A moment bootstrap for the ionic t–V model on the stacked honeycomb lattice at n = 3/4

Spinless fermions move on an infinite three-dimensional lattice with sites A, B, C and D in each cell. Each cell's bonds, with the far end's cell offset in brackets, are of two types:
  α: A–B, C–D, B–A(1,0,0), D–C(1,0,0), B–A(1,−1,0), D–C(1,−1,0)
  β (between layers): A–C, B–D, C–A(0,0,1), D–B(0,0,1)
Each site has five bonds.

  H = Σ_bonds [−t T_ij + V n_i n_j] + Σ_sites ε n_i,

with T_ij = c†_i c_j + h.c. and n_i = c†_i c_i. Here t = 1 and V = 1; ε = 1 on A and D; ε = −1 on B and C. There are n = 3/4 fermions per site, or 3 per cell, and e is the ground-state energy per site. Which families of operators raise the lower bound on e most?

Bounds on e are rounded outwards (lower ones down, upper ones up). Gaps and percentages come from the rounded bounds.

For any operators O_a, the matrix ⟨O_a† O_b⟩ is positive semidefinite. The expectation values (moments) of a ground state averaged over the symmetries of H obey this. So the least energy of all symmetric moments that do, and that have the given density, is a lower bound, which a sum of squares certifies. Sites are named by position, so B100 is site B of cell (1,0,0). The equations of motion
  [c(A101), H] = −[c(B001) + c(B011) + c(C100) + c(B101) + c(C101)] + c(A101) + [n(B001) + n(B011) + n(C100) + n(B101) + n(C101)] c(A101),
  [c(B011), H] = −[c(D010) + c(A011) + c(B011) + c(D011) + c(A101) + c(A111)] + [n(D010) + n(A011) + n(D011) + n(A101) + n(A111)] c(B011)
suggest which O to try.

Positive density matrices on single bonds, kept throughout, give e ≥ −0.0248. At that optimum the amplitudes g = ⟨c†_i c_j⟩ around site A have Σg² = 5 × 0.245² ≈ 0.300, above Pauli's limit ⟨n⟩(1 − ⟨n⟩) = 0.701 × 0.299 ≈ 0.210. Operators are taken from windows: those of radius 0 to 3, counted in bonds, around the sites A000 C000 hold 2, 10, 30 and 68 sites. Taking as O every c_i and c†_i in the largest window gives 0.4407. With windows of radius 0, 1, 2 and 3 this bound is −0.0248, 0.3724, 0.4193 and 0.4407.

Upper bounds come from trial states. Uncorrelated sites, filled at random so as to minimize just the on-site terms, have energy 1. A Hartree–Fock state with about equal densities on equivalent sites gives e ≤ 0.5591. Separate rods holding 7/10 of the bonds, in matrix-product states of bond dimension 50, give e ≤ 0.6667. A gap is the distance from a lower bound to 0.5591, relative to the energy 1 − 0.5591 = 0.4409 gained over the uncorrelated sites.

Each round now tries every remaining family and keeps the best. One-site operators fill the window of radius 3, and the others that of radius 2, which has 44 bonds. Here a pair i, j is a bond; l is two bonds from i; ñ_i = n_i − ½. Adjoints are included. The 6-site ρ is the density matrix of the sites A000 B000 C000 D000 A001 B001. A ground state also has ⟨[H, O]⟩ = 0, which is tried for number-conserving O of low degree whose equation needs no new moments. Trials above a size limit were skipped. Each entry is the rise of the rounded lower bound, in percent of the distance 0.1184 from 0.4407 to the upper bound, and 0 stands for anything under 0.05.
family | new moments at first | round 1 | round 2 | round 3 | round 4
{n_i, c†_i c_j} | 345 | 0 | 1.0 | 0.7 | kept
c_i c_j | 75 | 0 | 0 | 0 | 0
ñ_i c_j | 516 | 46.4 | kept | kept | kept
c†_i c_l | 606 | 0 | 0 | 0 | not tried
6-site ρ | 242 | 2.8 | 3.2 | kept | kept
⟨[H, O]⟩ = 0 | 0 | no equations | 0.3 | 0.3 | 0.2
Once ñ_i c_j is in, the gain from {n_i, c†_i c_j} grows from 0% to 1.0%.

In the ladder each row adds to those above it. The last columns are some uncertified means at one optimum. Sums and limits use their unrounded values.
added | moments | largest matrix | seconds for this solve alone | lower bound | gap | n_i on A and D | n_i on B and C | T_ij on α | n_i n_j on α | T_ij on β | Σg² | Pauli's limit
bonds only | 6 | 2 | <0.1 | −0.0248 | 132% | 0.701 | 0.799 | 0.490 | 0.500 | 0.490 | 0.300 | 0.210
c_i | 80 | 68 | 0.2 | 0.4407 | 27% | 0.671 | 0.829 | 0.286 | 0.500 | 0.302 | 0.107 | 0.221
ñ_i c_j | 596 | 156 | 2 | 0.4956 | 14% | 0.657 | 0.843 | 0.275 | 0.515 | 0.286 | 0.097 | 0.225
6-site ρ | 793 | 156 | 3 | 0.4994 | 14% | 0.657 | 0.843 | 0.275 | 0.516 | 0.288 | 0.098 | 0.225
{n_i, c†_i c_j} | 1102 | 157 | 4 | 0.5002 | 13% | 0.657 | 0.843 | 0.276 | 0.517 | 0.287 | 0.098 | 0.225
⟨[H, O]⟩ = 0 | 1102 | 157 | 4 | 0.5004 | 13% | 0.660 | 0.840 | 0.277 | 0.517 | 0.288 | 0.099 | 0.225

From the bound 0.5004 after round 4, leaving out c_i costs 0.1336; ñ_i c_j costs 0.0475; 6-site ρ costs 0.0032; {n_i, c†_i c_j} costs 0.0007; ⟨[H, O]⟩ = 0 costs 0.0002.

The gap 0.0587 of the best bound splits among the terms of H by the difference of their uncertified means:
term | coefficient per site | mean in the bound | in the best trial state | part of the gap
n_i on A and D | 0.5 | 0.6596 | 0.6392 | −0.010
n_i on B and C | −0.5 | 0.8404 | 0.8608 | −0.010
T_ij on α bonds | −1.5 | 0.2767 | 0.2595 | 0.026
n_i n_j on α bonds | 1.5 | 0.5174 | 0.5334 | 0.024
T_ij on β bonds | −1 | 0.2880 | 0.2726 | 0.015
n_i n_j on β bonds | 1 | 0.5179 | 0.5316 | 0.014

Result: 0.5004 ≤ e ≤ 0.5591, a gap of 13%.